Delsarte–Yudin bounds for 44 particles on the sphere S² with the double-Gaussian potential exp(−r²) − 0.25 exp(−0.25r²)

N = 44 classical particles lie on the unit sphere in ℝ³, and r is the chord between two. The energy E sums exp(−r²) − 0.25 exp(−0.25r²) over all 946 pairs, and E₀ is its minimum. Particles may coincide.

Bounds, including those on the energy's second difference in N, are rounded outwards (lower ones down, upper ones up). Gaps and the slack on the trial come from the printed bounds.

Write exp(−r²) − 0.25 exp(−0.25r²) as f(t), with t = x·y = 1 − r²/2. The zonal polynomials of S² are P₁ = t, P₂ = (3t² − 1)/2, P₃ = (5t³ − 3t)/2, P₄ = (35t⁴ − 30t² + 3)/8, P₅ = (63t⁵ − 70t³ + 15t)/8, … By the addition theorem, each structure factor S_k = 1 + (1/22) Σ_pairs P_k(t) is a sum of squares. For h = Σ c_k P_k,
E = 968 c₀ − 22 h(1) + Σ_pairs (f − h) + 22 Σ_(k≥1) c_k S_k,
so E₀ ≥ 968 c₀ − 22 h(1) if h ≤ f and c₁, c₂, … ≥ 0. Numerically f = 0.0874 + 0.318 P₁ + 0.225 P₂ + 0.0885 P₃ + 0.0246 P₄ + 0.00533 P₅ + 0.000951 P₆ + 0.000144 P₇ + (1.90×10⁻⁵) P₈ + … No coefficient with 1 ≤ k ≤ 20 is below −10⁻⁵.

Linear programs find h, and interval arithmetic proves h ≤ f. The dual optimum (uncertified) gives a particle w partners at each contact point t, and its first negative S_k shows the least degree worth trying next.
degree | t (w) with w ≥ 0.01 | f(t) | lower bound | next S_k ≤ −0.002 (k ≤ 30) | seconds
1 | −0.023 (43) | −0.021 | −19.6 | S₂ = −20 | 0.05
2 | −1 (10.7), 0.302 (32.3) | −0.074, 0.071 | 33.0 | S₃ = −22 | 0.05
3 | −0.588 (21.4), 0.538 (21.6) | −0.071, 0.198 | 60.66 | S₄ = −15 | 0.04
4 | −1 (4.8), −0.309 (21.9), 0.646 (16.3) | −0.074, −0.057, 0.283 | 66.49 | S₅ = −16 | 0.03
5 | −0.782 (11.8), −0.03 (19), 0.726 (12.2) | −0.074, −0.022, 0.36 | 67.871 | S₆ = −12 | 0.03
7 | −0.867 (7.3), −0.367 (13.8), 0.288 (13.9), 0.802 (8) | −0.074, −0.061, 0.066, 0.447 | 68.09117 | S₈ = −8.7 | 0.05
9 | −0.913 (4.9), −0.57 (9.8), −0.064 (11.8), 0.451 (10.3), 0.832 (6.2) | −0.074, −0.071, −0.028, 0.144, 0.485 | 68.09442 | S₁₀ = −4.9 | 0.05
12 | −0.957 (2.5), −0.761 (6.2), −0.406 (9.2), 0.044 (10.3), 0.493 (9.1), 0.838 (5.8) | −0.074, −0.074, −0.064, −0.007, 0.169, 0.493 | 68.094440 | S₁₄ = −5.5 | 0.03
30 | −0.997 (1), …, 0.156 (0.31), 0.421 (5), 0.545 (4.7), 0.839 (5.7) | −0.074, …, 0.021, 0.127, 0.203, 0.494 | 68.094440 | – | 0.05

The best of 140 descents has, numerically, the point group C2, 22 kinds of site and the Delaunay coordinations 5 (×16), 6 (×24), 7 (×4), with t from −1 to 0.878. Its S_k start 0, 0, 0, 3×10⁻⁹, 4×10⁻⁸, 1.0×10⁻⁶, 5.2×10⁻⁵, 0.0015. Its verified energy gives 68.094440 ≤ E₀ ≤ 68.094450. Random positions average 82.67, so the correlation energy (the amount that the upper bound saves) is 14.58. Relative to the correlation energy, the gap is 601% at degree 1, 241% at 2, 51% at 3, 11% at 4, 1.5% at 5, 0.022% at 7, 0.00021% at 9, under 0.0001% at 12 and under 0.0001% at 30.

A short certificate is exactly
h = 0.0873905 + 0.317876 P₁ + 0.225229 P₂ + 0.088472 P₃ + 0.024582 P₄ + 0.005331 P₅ + 0.00095 P₆ + 0.000144 P₇ + 0.000019 P₈ + 0.000002 P₉,
with h ≤ f proved on 12 subintervals. It has h(1) = 0.7499955 against f(1) = 0.75, so E₀ ≥ 68.094103. Its slack on the trial is 0.000347. From unrounded values, the S_k supply 0.9% of that. The table shares out the rest, assigning the trial's pairs to the nearest local minimum of f − h.
t | P₁, P₂, P₃, P₄, P₅, P₆, P₇, P₈, P₉ | f | h | pairs | share of slack
−0.918 | −0.918, 0.764, −0.557, 0.322, −0.086, −0.123, 0.284, −0.381, 0.408 | −0.0742392 | −0.0742393 | 264 | 26.4%
−0.04 | −0.04, −0.498, 0.06, 0.369, −0.074, −0.302, 0.086, 0.258, −0.096 | −0.0236999 | −0.0237000 | 354 | 28.9%
0.662 | 0.662, 0.157, −0.268, −0.428, −0.296, −0.002, 0.251, 0.313, 0.169 | 0.2975203 | 0.2975201 | 328 | 43.8%

The same h gives E₀ ≥ 0.04369525N² − 0.37499775N for every N.
N | lower | upper
42 | 61.328515 | 61.328826
43 | 64.667614 | 64.667964
44 | 68.094103 | 68.094450
45 | 71.607982 | 71.608356
46 | 75.209252 | 75.209630
With the best bounds for 44, this puts E₀(45) − 2E₀(44) + E₀(43) between 0.08669 and 0.08744.